Completing the square for a quadratic-plus-cubic potential on the line

(a) A particle on the line has H = −d²/dx² + V with V = 9|x|³ − x²/4 (ħ²/2m = 1). E₀ is its lowest energy among odd states. Bound E₀ from below by factorizing H, and from above by a trial state.
(b) As in (a), with V = 9|x|³ − 2x².
(c) As in (a), with V = 9|x|³ − 4x².

Bounds are rounded outwards (lower ones down, upper ones up). Gaps, and the percentages by which bounds miss, come from the rounded numbers as printed.

(a) Writing ψ = xf(|x|) makes f a radial function in 3 dimensions, with ∇²f = f″ + 2f′/x and weight x². Below, x stands for |x|.

For real W(x), integrating ‖f′ + Wf‖² by parts gives H = A†A + U, with A = d/dx + W and U = V + div W − W², where div W = W′ + 2W/x (it is enough to treat f that vanish near x = 0). As A†A ≥ 0, E₀ ≥ inf U, and a number lies under U if the difference can be written with no negative term.

With W = ax, U = 9x³ − (a² + 1/4)x² + 3a, and inf U is largest near a = 3.04. For W = 3x,
  div W = 9 and W² = 9x²
  U = 9x³ − 37x²/4 + 9
  U − 15/2 = 9x³ − 37x²/4 + 3/2 = (x − 2/3)²(9x + 9/4) + (1/2)(x − 1)² ≥ 0
so E₀ ≥ 15/2 = 7.5.

With W = kx + b + a/x, U = 9x³ − (k² + 1/4)x² − 2bkx − 2ak − b² + 3k + (2b − 2ab)/x + (a − a²)/x², and inf U is largest near a = 0.102, b = −0.518 and k = 3.65. For W = 7x/2 − 3/8 + 1/(16x),
  div W = 21/2 − 3/(4x) + 1/(16x²) and W² = 49x²/4 − 21x/8 + 37/64 − 3/(64x) + 1/(256x²)
  U = 9x³ − 25x²/2 + 21x/8 + 635/64 − 45/(64x) + 15/(256x²)
  x²(U − 125/16) = 9x⁵ − 25x⁴/2 + 21x³/8 + 135x²/64 − 45x/64 + 15/256 = (x − 3/4)²[(x − 3/20)²(9x + 21/10) + (8/5)(x − 51/320)²] + (27/512)(x − 5/12)² ≥ 0
so E₀ ≥ 125/16 > 7.81.

Upper bound. The mean energy of any trial state is at least E₀. The state f = e^(−a²x²/2) has ⟨xⁿ⁺²⟩/⟨xⁿ⟩ = (n + 3)/(2a²) and ⟨x⟩ = 2/(√π·a), and kinetic energy 3a²/2. So ⟨H⟩ = 3a²/2 + 36/(√π·a³) − 3/(8a²), which has a minimum near a = 1.82, and a = 9/5 gives E₀ ≤ 243/50 + 500/(81√π) − 25/216 < 8.23.

So 7.81 ≤ E₀ ≤ 8.23, a gap of 5.1% of the height above the bottom of the well (8.20). Numerically (uncertified) E₀ ≈ 8.196. On the same scale the lower bounds 7.50 and 7.81 miss it by 8.5% and 4.7%, and the upper by 0.41%. In the numerical state, and for the last W, ⟨A†A⟩ makes up 7% of E₀ − 125/16 and ⟨U − 125/16⟩ the other 93%.

(b) With W = ax, U = 9x³ − (a² + 2)x² + 3a, and inf U is largest near a = 2.80. For W = 3x,
  div W = 9 and W² = 9x²
  U = 9x³ − 11x² + 9
  U − 13/2 = 9x³ − 11x² + 5/2 = 9x(x − 5/6)² + 4(x − 25/32)² + 15/256 ≥ 0
so E₀ ≥ 13/2 = 6.5.

With W = kx + b + a/x, U = 9x³ − (k² + 2)x² − 2bkx − 2ak − b² + 3k + (2b − 2ab)/x + (a − a²)/x², and inf U is largest near a = 0.121, b = −0.599 and k = 3.48. For W = 7x/2 − 3/5 + 1/(8x),
  div W = 21/2 − 6/(5x) + 1/(8x²) and W² = 49x²/4 − 21x/5 + 247/200 − 3/(20x) + 1/(64x²)
  U = 9x³ − 57x²/4 + 21x/5 + 1853/200 − 21/(20x) + 7/(64x²)
  x²(U − 111/16) = 9x⁵ − 57x⁴/4 + 21x³/5 + 931x²/400 − 21x/20 + 7/64 = (x − 1/5)²[9x(x − 4/5)² + (15/4)(x − 103/125)² + 1967/50000] + x/1000 + 1191/200000 ≥ 0
so E₀ ≥ 111/16 > 6.937.

Upper bound. The state f = e^(−a²x²/2) has ⟨xⁿ⁺²⟩/⟨xⁿ⟩ = (n + 3)/(2a²) and ⟨x⟩ = 2/(√π·a), and kinetic energy 3a²/2. So ⟨H⟩ = 3a²/2 + 36/(√π·a³) − 3/a², which has a minimum near a = 1.76, and a = 7/4 gives E₀ ≤ 147/32 + 2304/(343√π) − 48/49 < 7.404.

So 6.937 ≤ E₀ ≤ 7.404, a gap of 6.3% of the height above the bottom of the well (7.38). Numerically (uncertified) E₀ ≈ 7.3667. On the same scale the lower bounds 6.500 and 6.937 miss it by 12% and 5.8%, and the upper by 0.51%. In the numerical state, and for the last W, ⟨A†A⟩ makes up 8% of E₀ − 111/16 and ⟨U − 111/16⟩ the other 92%.

(c) With W = ax, U = 9x³ − (a² + 4)x² + 3a, and inf U is largest near a = 2.53. For W = 5x/2,
  div W = 15/2 and W² = 25x²/4
  U = 9x³ − 41x²/4 + 15/2
  U − 11/2 = 9x³ − 41x²/4 + 2 = (x − 3/4)²(9x + 95/32) + (9/32)(x − 13/12)² ≥ 0
so E₀ ≥ 11/2 = 5.5.

With W = kx + b + a/x, U = 9x³ − (k² + 4)x² − 2bkx − 2ak − b² + 3k + (2b − 2ab)/x + (a − a²)/x², and inf U is largest near a = 0.153, b = −0.720 and k = 3.30. For W = 33x/10 − 4/5 + 1/(5x),
  div W = 99/10 − 8/(5x) + 1/(5x²) and W² = 1089x²/100 − 132x/25 + 49/25 − 8/(25x) + 1/(25x²)
  U = 9x³ − 1489x²/100 + 132x/25 + 397/50 − 32/(25x) + 4/(25x²)
  x²(U − 35/6) = 9x⁵ − 1489x⁴/100 + 132x³/25 + 158x²/75 − 32x/25 + 4/25 = (x − 4/5)²[(x − 1/4)²(9x + 761/192) + 17x/384 + 7/3072] + 223x⁴/4800 + 11x³/300 ≥ 0
so E₀ ≥ 35/6 > 5.833.

Upper bound. The state f = e^(−a²x²/2) has ⟨xⁿ⁺²⟩/⟨xⁿ⟩ = (n + 3)/(2a²) and ⟨x⟩ = 2/(√π·a), and kinetic energy 3a²/2. So ⟨H⟩ = 3a²/2 + 36/(√π·a³) − 6/a², which has a minimum near a = 1.68, and a = 5/3 gives E₀ ≤ 25/6 + 972/(125√π) − 54/25 < 6.394.

So 5.833 ≤ E₀ ≤ 6.394, a gap of 8.7% of the height above the bottom of the well (6.46). Numerically (uncertified) E₀ ≈ 6.3408. On the same scale the lower bounds 5.500 and 5.833 miss it by 13% and 7.9%, and the upper by 0.82%. In the numerical state, and for the last W, ⟨A†A⟩ makes up 14% of E₀ − 35/6 and ⟨U − 35/6⟩ the other 86%.